Low levels of a charge screened by a Gaussian cloud, bounded by tangent power laws

In the continuum in three dimensions, H = −½∇² + V(r) in atomic units, with V(r) = −erfc(0.05r)/r. A level (n,ℓ) has n radial nodes and angular momentum ℓ. Bound (0,0), (0,1), (1,0), (0,2), (1,1) and (2,0), with errors relative to each level's binding energy.

Bounds are rounded outwards (lower ones down, upper ones up). Errors and gaps come from the printed numbers.

Here V′ = (0.1e^(−0.0025r²)/√π + erfc(0.05r)/r)/r is positive, and V″ = −0.0005(400 + r²)e^(−0.0025r²)/(√π r²) − 2 erfc(0.05r)/r³. If V is a convex function of h(r), each tangent c + a h lies below V and bounds every level from below, by min–max. Concavity gives upper bounds. Any contact radius t is valid. The tables round the best t, and give the tangent's a and c, the level in the potential a h, and the bound that results. Errors are measured from the middle of the node count's intervals, in the last table.

For h = −1/r, rV″ + 2V′ = −0.0005r e^(−0.0025r²)/√π is negative, so V is concave in h. Then a = 0.1t e^(−0.0025t²)/√π + erfc(0.05t) and c = 0.1e^(−0.0025t²)/√π. The Coulomb levels give E ≤ c − 0.5a²/N², with N = n + ℓ + 1. This is best where t³V′ = 0.1t²e^(−0.0025t²)/√π + t erfc(0.05t) equals N².
level | N | t | a | c | level of a h | upper | error
(0,0) | 1 | 1 | 0.9999061 | 0.0562781 | −0.4999061 | −0.443628 | 0.021%
(0,1) | 2 | 4 | 0.994124 | 0.054207 | −0.123535 | −0.06932 | 0.91%
(1,0) | 2 | 4 | 0.994124 | 0.05421 | −0.12354 | −0.0693 | 1.7%
(0,2) | 3 | 9.7 | 0.92533 | 0.044593 | −0.047569 | −0.00297 | 40%
(1,1) | 3 | 9.7 | 0.92533 | 0.044593 | −0.047569 | −0.00297 | 58%
(2,0) | 3 | 9.7 | 0.92533 | 0.044593 | −0.047569 | −0.00297 | 63%

From below, V ≥ −1/r gives E ≥ −0.5/N²: −0.500 for (0,0), −0.1250 for (0,1), −0.1250 for (1,0), −0.0556 for (0,2), −0.0556 for (1,1) and −0.0556 for (2,0).

A validated node count gives the true levels. They are shown with the gap between the best bounds above, the uncertified mean radius, and the local power 1 + rV″/V′ there:
level | E between | envelope gap | ⟨r⟩ | power
(0,0) | −0.4437214 and −0.4437213 | 13% | 1.50 | −1.00
(0,1) | −0.069956 and −0.069955 | 80% | 5.07 | −1.03
(1,0) | −0.070487 and −0.070486 | 79% | 6.09 | −1.06
(0,2) | −0.004941 and −0.004940 | 1070% | 12.3 | −1.42
(1,1) | −0.007022 and −0.007021 | 750% | 14.7 | −1.67
(2,0) | −0.007980 and −0.007979 | 660% | 15.8 | −1.80

Of the five steps between these levels in order of energy, the envelopes prove (0,0) < (1,0) and (0,1) < (2,0). Concavity in −1/r itself (Baumgartner–Grosse–Martin) puts (1,0) below (0,1), (1,1) below (0,2) and (2,0) below (1,1), in fact by 0.00053, 0.0021 and 0.00096.